A sum of squares for a compass model in a field on an infinite sawtooth chain

Each site has a spin ½ with Pauli matrices X, Y, Z, and a string is a product of these. H is the sum of h over all shifts of the site numbers by multiples of 2. Enclose the ground-state energy per cell, e₀, for
  (a) h = Z₁Z₂ − X₁X₃ + 2Y₂Y₃ − 2Y₁ − 2Y₂
  (b) h = 2Z₁Z₂ + X₁X₃ + Y₂Y₃ − X₁ − X₂
  (c) h = Z₁Z₂ + Y₁Y₃ + X₂X₃ − 2Z₁ − 2Z₂

Bounds are rounded outwards (lower ones down, upper ones up). Unless stated otherwise, percentages come from the rounded numbers as printed.

(a) Giving each term its own lowest eigenvalue, e₀ ≥ −8. The aim is to write the energy as a constant plus squares A†A, whose means cannot be negative. H is unchanged by shifts. Average the ground state over them, and write ≃ between operators that then have equal means. In A†A, two strings with real coefficients leave a cross term only if they commute, and a relative factor i reverses that. Take
  A₁ = 11 + Z₁Z₂ − 6X₁X₃ + 7Y₂Y₃ − 3Y₂ + 3Z₃Z₄ − 9Y₃ − iX₁Y₂Z₃ + iZ₁X₂Y₃ − iY₂X₃Z₄
    A₁†A₁ = 309 + 36Z₁Z₂ − 118X₁X₃ + 224Y₂Y₃ − 192Y₂ + 52Z₃Z₄ − 240Y₃ + 4Z₁Z₂Z₃Z₄ − 24Z₁Z₂Y₃ + 4Z₁X₂X₃Z₄ + 18X₁Y₂X₃ ≃ 309 + 88Z₁Z₂ − 118X₁X₃ + 224Y₂Y₃ − 192Y₂ − 240Y₁ + 4Z₁Z₂Z₃Z₄ − 24Z₁Z₂Y₃ + 4Z₁X₂X₃Z₄ + 18X₁Y₂X₃
  A₂ = 3Z₁Z₂ + 2Y₂ + 2Y₃ + 4iZ₁X₂
    A₂†A₂ = 33 + 12Z₁Z₂Y₃ − 24Y₂ + 8Y₂Y₃ + 16Z₁Z₂
Let W = A₁†A₁ + 2A₂†A₂, and compare it with the energy term by term:
operator | coefficient in W | in 120h
Z₁Z₂ | 88 + 2·16 = 120 | 120
X₁X₃ | −118 | −120
Y₂Y₃ | 224 + 2·8 = 240 | 240
Y₁ | −240 | −240
Y₂ | −192 + 2·(−24) = −240 | −240
Z₁Z₂Z₃Z₄ | 4 | 0
Z₁Z₂Y₃ | −24 + 2·12 = 0 | 0
Z₁X₂X₃Z₄ | 4 | 0
X₁Y₂X₃ | 18 | 0
1 | 309 + 2·33 = 375 | 0
So 120h ≃ W − 375 − 2X₁X₃ − 4Z₁Z₂Z₃Z₄ − 4Z₁X₂X₃Z₄ − 18X₁Y₂X₃. As ⟨W⟩ ≥ 0 and no string's mean exceeds 1 in size, e₀ ≥ (−375 − 2 − 4 − 4 − 18)/120 = −403/120 ≥ −3.3584.

For an upper bound, take these blocks side by side (unnormalized, with Z = 1 on ↑), repeated every two sites:
  |↑⟩ + |↓⟩ on site 1, with ⟨X₁⟩ = 1, ⟨Y₁⟩ = ⟨Z₁⟩ = 0
  |↑⟩ + i|↓⟩ on site 2, with ⟨Y₂⟩ = 1, ⟨Z₂⟩ = 0
A term's mean is the product of its parts' means in the blocks. This gives ⟨h⟩ = −1 − 2 = −3.

Hence −3.3584 ≤ e₀ ≤ −3, a gap of 12% of the trial energy's depth below the spectrum's mean (at 0). A ring of 12 sites gives −3.166 (uncertified). Of the unrounded lower bound's slack in that ring, in shares rounded to add up, the squares in turn hold 29%, 30%, and the leftover terms 41%.

(b) Term by term, e₀ ≥ −6. Average as before. Take
  A₁ = 2 + Z₁Z₂ + 2X₁X₃ − X₁ + iX₁Y₂Z₃ − iX₁Y₃Z₄
    A₁†A₁ = 12 + 4Z₁Z₂ + 8X₁X₃ − 4X₁ + 2Y₁Z₂Y₃Z₄ − 4X₃ + 4Y₂Y₃ + 4Z₃Z₄ ≃ 12 + 8Z₁Z₂ + 8X₁X₃ − 8X₁ + 2Y₁Z₂Y₃Z₄ + 4Y₂Y₃
  A₂ = 4 + 6Z₃Z₄ − 4iZ₃Y₄ + iY₁Z₂X₃ − 2iZ₃X₄Y₅
    A₂†A₂ = 73 + 48Z₃Z₄ − 48X₄ − 12Y₁Z₂Y₃Z₄ + 24Y₄Y₅ ≃ 73 + 48Z₁Z₂ − 48X₂ − 12Y₁Z₂Y₃Z₄ + 24Y₂Y₃
Let W = 6A₁†A₁ + A₂†A₂:
operator | in W | in 48h
Z₁Z₂ | 6·8 + 48 = 96 | 96
X₁X₃ | 6·8 = 48 | 48
Y₂Y₃ | 6·4 + 24 = 48 | 48
X₁ | 6·(−8) = −48 | −48
X₂ | −48 | −48
Y₁Z₂Y₃Z₄ | 6·2 − 12 = 0 | 0
1 | 6·12 + 73 = 145 | 0
So 48h ≃ W − 145. As ⟨W⟩ ≥ 0, e₀ ≥ −145/48 ≥ −3.0209.

For an upper bound, take these blocks side by side, repeated every four sites:
  |↑↑⟩ + 2|↑↓⟩ + 2|↓↑⟩ + |↓↓⟩ on sites 1 and 2, with ⟨X₁⟩ = ⟨X₂⟩ = 4/5, ⟨Y₁⟩ = ⟨Y₂⟩ = 0, ⟨Z₁Z₂⟩ = −3/5
  |↑↑⟩ + 3|↑↓⟩ − 3|↓↑⟩ − |↓↓⟩ on sites 3 and 4, with ⟨X₃⟩ = −3/5, ⟨Y₃⟩ = ⟨Y₄⟩ = 0, ⟨X₄⟩ = 3/5, ⟨Z₃Z₄⟩ = −4/5
The terms of h and of its shift by 2 give e₀ ≤ [2·(−3/5) + (4/5)·(−3/5) − 4/5 − 4/5 + 2·(−4/5) + (−3/5)·(4/5) + 3/5 − 3/5]/2 = −2.68.

Hence −3.0209 ≤ e₀ ≤ −2.68, a gap of 13% of the trial energy's depth below the spectrum's mean (at 0). A ring of 12 sites gives −2.835. The squares hold 73%, 27%.

(c) Term by term, e₀ ≥ −7. Average as before. Take
  A₁ = 5 + 2Y₃Y₅ + 2X₄X₅ − 3Z₅ − 2Y₁Y₅
    A₁² = 46 + 20Y₃Y₅ + 20X₄X₅ − 30Z₅ − 20Y₁Y₅ − 8Y₁Y₃ ≃ 46 + 12Y₁Y₃ + 20X₂X₃ − 30Z₁ − 20Y₁Y₅
  A₂ = 3 + 10Z₁Z₂ − X₂X₃ − 9Z₁ − 3Z₂ + 3iZ₁Y₂X₃
    A₂†A₂ = 209 + 120Z₁Z₂ + 54X₂X₃ − 114Z₁ − 198Z₂
  A₃ = 12 + 4Y₁Y₃ + 4X₂X₃ + 5Y₃Y₅ − 8Z₃
    A₃² = 265 + 96Y₁Y₃ + 96X₂X₃ + 120Y₃Y₅ − 192Z₃ + 40Y₁Y₅ ≃ 265 + 216Y₁Y₃ + 96X₂X₃ − 192Z₁ + 40Y₁Y₅
Let W = 2A₁² + 2A₂†A₂ + A₃²:
operator | in W | in 240h
Z₁Z₂ | 2·120 = 240 | 240
Y₁Y₃ | 2·12 + 216 = 240 | 240
X₂X₃ | 2·20 + 2·54 + 96 = 244 | 240
Z₁ | 2·(−30) + 2·(−114) − 192 = −480 | −480
Z₂ | 2·(−198) = −396 | −480
Y₁Y₅ | 2·(−20) + 40 = 0 | 0
1 | 2·46 + 2·209 + 265 = 775 | 0
So 240h ≃ W − 775 − 4X₂X₃ − 84Z₂. Thus e₀ ≥ (−775 − 4 − 84)/240 = −863/240 ≥ −3.5959.

For an upper bound, take these blocks side by side, repeated every four sites:
  6|↑↑⟩ + 3i|↑↓⟩ − |↓↓⟩ on sites 2 and 3, with ⟨Z₂⟩ = 22/23, ⟨Y₃⟩ = 18/23, ⟨Z₃⟩ = 13/23, ⟨X₂X₃⟩ = −6/23
  6|↑↑⟩ − 3i|↑↓⟩ − |↓↓⟩ on sites 4 and 5, with ⟨Z₄⟩ = 22/23, ⟨Y₅⟩ = −18/23, ⟨Z₅⟩ = 13/23, ⟨X₄X₅⟩ = −6/23
The terms of h and of its shift by 2 give e₀ ≤ [(13/23)·(22/23) + (−18/23)·(18/23) − 6/23 − 2·(13/23) − 2·(22/23) + (13/23)·(22/23) + (18/23)·(−18/23) − 6/23 − 2·(13/23) − 2·(22/23)]/2 = −1786/529 ≤ −3.3761.

Hence −3.5959 ≤ e₀ ≤ −3.3761, a gap of 6.5% of the trial energy's depth below the spectrum's mean (at 0). A ring of 12 sites gives −3.456. The squares hold 28%, 16%, 25%, and the leftover terms 31%.